Casimir inequalities for the spin-(1, 3/2) Heisenberg chain

Each cell n ∈ ℤ has spins aₙ and bₙ of lengths 1 and 3/2 (ħ = 1), and

H = Σₙ [aₙ·bₙ + bₙ·aₙ₊₁].

Bound the ground-state energy per cell, e, in exact rationals by adding angular momenta.

Bounds and percentage ranges are rounded outwards (lower ends down, upper ends up), but a fraction's decimal after ≈ is rounded to the nearest. The gap and percentages come from the printed bounds.

Averaged over n, let x = ⟨aₙ·bₙ + bₙ·aₙ₊₁⟩/2, so that e = 2x. A block here is two groups of spins, with one coupling inside each and one between them. The pairs in a group of total length A add up to [A(A + 1) − Σs(s + 1)]/2, and groups of lengths A ≥ B have a scalar product in [−B(A + 1), AB]. A block's lowest level, averaged over its images under the lattice's symmetries, is a linear inequality on the means, and a linear program combines these.

Single bonds give x ≥ −5/2, so e ≥ −5.

Blocks of three spins:
- a₂·(b₁ + b₂) ≥ −1×(3 + 1), so x ≥ −2 (the last optimum had −5/2).
Then e = 2x ≥ −4. An optimal point is x = −2. Such blocks of four, five or six gain nothing in x alone.

All two-group blocks of up to six among seven consecutive spins (ordered a₁, b₁, a₂, …), with 9 unknowns, stay at −4.

From above, take products of blocks in which two groups at full length are coupled to their least total spin. The projection theorem gives the moments, and a bond between blocks has their product. Periods of 1, 2, 3 and 4 cells were searched.
- Single spins, repeated every cell: point a₁ up and b₁ down. Then x = −3/2, so e ≤ −3.
- Pairs: nothing lower was found.
- Up to five spins, repeated every two cells: couple b₁ + b₂ (spin 3) with a₂ to total spin 2, pointing down, so that, for example, ⟨b₁·a₂⟩ = −2, ⟨bᶻ₁⟩ = −4/3 and ⟨aᶻ₂⟩ = 2/3; point a₁ up. Then x = (−2×4/3 − 2×2)/4 = −5/3, so e ≤ −10/3 ≈ −3.3333.

Numerically, locally translation-invariant density matrices on 7 spins certify e ≥ −3.886 (3 s for the best cluster tried), and a matrix-product state of bond dimension 32 certifies e ≤ −3.861 (0.7 s). The gap between the rational bounds −4 and −10/3 is 0.667, about 17% of |e| ≈ 3.861. By the numerical bounds, the rational lower bound's own error is 17 to 21% of that gap.

The matrix-product state has x = −1.931 (uncertified).